Is there a gap in a qubit chain with the moves 010 ↔ 100 and 011 ↔ 110?

Each site of an infinite chain has the states |0⟩, |1⟩, and H = Σhᵢ, where hᵢ acts on 3 consecutive sites as P₁ + P₂ + P₃, with orthogonal projectors on
P₁: |010⟩ + |100⟩
P₂: 3|011⟩ − |110⟩
P₃: |001⟩
Bound Δ, the infimum of the positive spectrum over all finite defects and domain walls between zero-energy states.

All bounds are rounded outwards (lower ones down, upper ones up). The percentage width comes from the printed bounds, as does the percentage after “at least”, which is rounded down.

The moves conserve the count N(1). Up to period 3, the repeating patterns on which no term acts are 0 and 1.

Upper bounds. H maps a finite defect in such patterns only to other shapes and positions of it, and any positive level among these is at least Δ (z is the Bloch phase per step, tried at ±1). A search of hundreds of defects for low levels gave these examples:
- …000 1 000… only hops, in steps of 1. On it 2H = 4 + z + z⁻¹. At z = −1 this is 1.
- …111 0 111… only hops, in steps of 2. On it 10H = 10 − 3z − 3z⁻¹. At z = 1 this is 2/5.
- …111 0010101 000… reaches more than 1000 shapes. Keeping 3, 10, 40, 200, 1000 of them, always adding the narrowest neighbour (widths up to 7, 7, 7, 9, 11), and minimizing ⟨H²⟩/⟨H⟩, which ignores zero modes, gives Δ ≤ 3.13, 0.280, 0.171, 0.1542, 0.15319.

On 4 sites, h₁+h₂ splits the strings on which it acts into connected classes:
0001: 1
0010 0100 1000: [[3,1,0], [1,2,1], [0,1,1]]/2, characteristic polynomial (x − 1)(4x² − 8x + 1), eigenvalues (2 − √3)/2, 1, (2 + √3)/2
0011 0110 1010 1100: [[19,−3,0,0], [−3,10,0,−3], [0,0,5,5], [0,−3,5,6]]/10, characteristic polynomial 200x⁴ − 800x³ + 992x² − 384x + 1, eigenvalues 0.00262, 0.787, 1.21, 2.00
0101 1001: [[1,1], [1,3]]/2, characteristic polynomial 2x² − 4x + 1, eigenvalues (2 − √2)/2, (2 + √2)/2
0111 1101 (and 1 more with this spectrum): [[9,−3], [−3,1]]/10, eigenvalues 0, 1

On 5 sites, h₁+h₂+h₃ has these classes:
00001: 1
00010 00100 01000 10000: [[3,1,0,0], [1,4,1,0], [0,1,2,1], [0,0,1,1]]/2, characteristic polynomial (x − 1)(2x³ − 8x² + 8x − 1), eigenvalues 0.145, 1, 1.40, 2.45
00011 00110 01010 01100 10010 10100 11000: [[19,−3,0,0,0,0,0], [−3,20,0,−3,0,0,0], [0,0,10,5,5,0,0], [0,−3,5,15,0,0,−3], [0,0,5,0,20,5,0], [0,0,0,0,5,10,5], [0,0,0,−3,0,5,6]]/10, eigenvalues 0.121, 0.634, 1.07, 1.56, …
00101 01001 10001: [[3,1,0], [1,4,1], [0,1,3]]/2, eigenvalues 1, 3/2, 5/2
00111 01101 10101 11001: [[19,−3,0,0], [−3,10,0,−3], [0,0,5,5], [0,−3,5,16]]/10, characteristic polynomial 100x⁴ − 500x³ + 836x² − 518x + 91, eigenvalues 0.287, 0.852, 1.83, 2.03
01011 01110 10011 10110 11010 11100: [[14,−3,5,0,0,0], [−3,10,0,0,−3,0], [5,0,24,−3,0,0], [0,0,−3,10,0,−3], [0,−3,0,0,6,5], [0,0,0,−3,5,6]]/10, characteristic polynomial (10x − 7)(10x − 13)(100x⁴ − 500x³ + 751x² − 343x + 1), eigenvalues 0.00293, 7/10, 0.880, 13/10, …
01111 11011 11110: [[9,−3,0], [−3,10,−3], [0,−3,1]]/10, eigenvalues 0, 7/10, 13/10
10111 11101: [[9,−3], [−3,1]]/10, eigenvalues 0, 1

Lower bounds. Let εₘ be the least nonzero level of m consecutive terms with open ends. Terms more than 2 apart commute, so their products are ≥ 0, and ‖h‖ ≤ 1. Squaring the block and adding its translates, as Knabe did, then gives Δ ≥ (mεₘ − 2²)/(m − 2), which no length below makes positive. More flexibly, a semidefinite program makes Σᵢⱼhᵢhⱼ/(m − |i − j|) − γΣhᵢ/m + Y⊗1 − 1⊗Y ≥ 0 on the block, where Y acts on the excited states of m − 1 terms, within each class of strings that they connect. Over all translates Y cancels and only distant products are missing, so H² ≥ γH and Δ ≥ γ.
m | largest matrix | εₘ ≥ | in the class of | unknowns in Y | γ | seconds
3 | 7 | 0.00293 | 01011 | 22 | 0.0947 | 0.06
4 | 13 | 0.00298 | 001111 | 80 | 0.138 | 0.1
5 | 24 | 0.00297 | 0101111 | 283 | 0.1506 | 0.2
6 | 46 | 0.00297 | 00111111 | 1015 | 0.15249 | 0.5
7 | 86 | 0.00297 | 010111111 | 3714 | 0.15288 | 9
8 | 166 | 0.00297 | 0011111111 | – | not run | 0.09
9 | 314 | 0.00297 | 01011111111 | – | not run | 0.3

What mattered at m = 6. Each version of that inequality is limited by a worst block state (uncertified), whose products at distance 0, 1, … add up to about the best γ, in units of its energy. With Y = 0 it has ≈0, <1, 1, 7, 57, 35% of its energy on successive terms, whereas Y forces equal shares.
version | % of its energy in the leading parts of h | products by distance | γ
Y = 0 | P₃: 54, P₂: 40, P₁: 6 | 1.000, −1.262, 0.072, 0.023, 0.002, 0.0003 | none
no products beyond distance 2 | P₁: 75, P₃: 21, P₂: 4 | 1.000, −0.952, 0.067 | 0.115
full | P₁: 77, P₃: 21, P₂: 2 | 1.000, −0.968, 0.099, 0.017, 0.004, 0.001 | 0.15249

So 0.15288 ≤ Δ ≤ 0.15319, a width of 0.20% of the upper bound. The level ε₉ ≤ 0.00298, with ≈0, ≈0, ≈0, ≈0, <1, 1, 9, 57, 33% of its energy on successive terms, lies at least 98% below Δ: the ends put it inside the bulk gap.